Band bottom of a body-centred cubic array of antidots with space group Ia3̄d

A particle in the infinite continuum has H = −∇²/(4π²) + V. The cell is spanned by perpendicular vectors of length 1, with the extra translation (1/2, 1/2, 1/2). With centres in fractional coordinates, V = 5 in balls of radius 0.1 centred at (1/8, 1/8, 1/8), (1/8, 3/8, 5/8), (1/8, 5/8, 7/8), (1/8, 7/8, 3/8), (3/8, 1/8, 7/8), (3/8, 3/8, 3/8), (3/8, 5/8, 1/8) and (3/8, 7/8, 5/8); and V = 0 elsewhere. Bound its least energy E₀.

Bounds are rounded outwards (lower ones down, upper ones up), and each term in a sum's upper bound is rounded up. Percentage widths come from the printed numbers.

The balls fill f = 16×(4π/3)×0.1³ ≈ 0.0670206 of the cell. So ⟨V⟩ ≈ 0.335103, its variance is σ² ≈ 1.5632, and 0 ≤ E₀ ≤ 0.3352. Wave vectors are listed in the reciprocal basis, so exp(2πi G·r) is periodic for integers G = (h, j, l) with h + j + l even, and |G|² = h² + j² + l². The ground state is periodic, and every wave but the constant has kinetic energy t = |G|² ≥ 2. Temple's bound is ⟨V⟩ − σ²/(2 − ⟨V⟩) ≥ −0.604, no better than min V. Capping all those t at 2 lowers H to 2 + V minus 2 times the projector on the constant. So E is a lower bound if 2 + V − E is positive, with harmonic mean at least 2. At E = 0.097 that mean is 1/(0.0670206/6.903 + 0.9329794/1.903) ≈ 2.00009.

The Fourier coefficients are V(G) = V f F S, where F = 3(sin x − x cos x)/x³ at x = 2π|G| × radius, and S is the mean of exp(−2πi G·r) over the centres. Let w sum |V(G)|² over a set of equivalent G, so that by Parseval the w total σ². Among the first shells, it vanishes for (1, 1, 0), (2, 0, 0), (2, 2, 0), (3, 1, 0) and (2, 2, 2). Off the constant, H ≥ t, so by the Schur complement any E below 2 with Σ w/(t − E) ≤ ⟨V⟩ − E is a lower bound. Try E = 0.1917, with F and w calculated from unrounded values:

G | count | t | x | F | S | w | w/(t − 0.1917) ≤
(2, 1, 1) | 24 | 6 | 1.54 | 0.782 | −0.5 | 0.41235 | 0.07100
(3, 2, 1) | 48 | 14 | 2.35 | 0.546 | −0.5 | 0.4016 | 0.02909
(4, 0, 0) | 6 | 16 | 2.51 | 0.495 | −1 | 0.1653 | 0.01046

The remaining 0.584, or 37% of σ², has t ≥ 18 and adds at most 0.03280. The total, 0.14335, is under ⟨V⟩ − E ≥ 0.14340, so E₀ ≥ 0.1917, which beats 0.097.

Now keep all waves below t = Λ, and write [g] for a function's matrix in them. Schur's bound subtracts ([V²] − [V]²)/(Λ − E) from [V]. Capping the kinetic energy at Λ replaces [V] by [1/(Λ + V − E)]⁻¹ − Λ + E, since a positive g is at least [1/g]⁻¹. Either way, E is a lower bound if t plus that matrix has no eigenvalue below E.

waves | Λ | Ritz (upper) | Schur | capped | width/(⟨V⟩ − E₀) | time
1 | 2 | 0.34 | −0.34 | 0.09 | 288% | 5 ms
13 | 4 | 0.34 | −0.06 | 0.15 | 219% | 5 ms
55 | 10 | 0.276 | 0.191 | 0.214 | 71% | 12 ms
141 | 18 | 0.253 | 0.232 | 0.234 | 22% | 53 ms
381 | 34 | 0.2486 | 0.2409 | 0.2415 | 8.2% | 0.3 s
959 | 62 | 0.2483 | 0.2442 | 0.2444 | 4.5% | 3.0 s

So 0.2444 ≤ E₀ ≤ 0.2483. The table's percentages take ⟨V⟩ − E₀ as 0.086803. From 141 waves on, the width falls about as Λ^−1.3. The Ritz state has kinetic energy 0.065, and 3.7% of its weight in the balls, which fill 6.7%.

Second-order perturbation theory has Σw/t ≈ 0.06873 + 0.02869 + 0.01033, plus at most 0.03245. Its energy, in [0.1949, 0.2274], is provably too low.

At other strengths:

V scaled by | ⟨V⟩ | capped, one wave | E₀ from 381 waves
−1 | −0.3351 | −3.2089 | [−0.523, −0.501]
0.25 | 0.0838 | 0.0523 | [0.07649, 0.07711]
1 | 0.3351 | 0.0970 | [0.2415, 0.2486]
4 | 1.3404 | 0.1225 | [0.518, 0.565]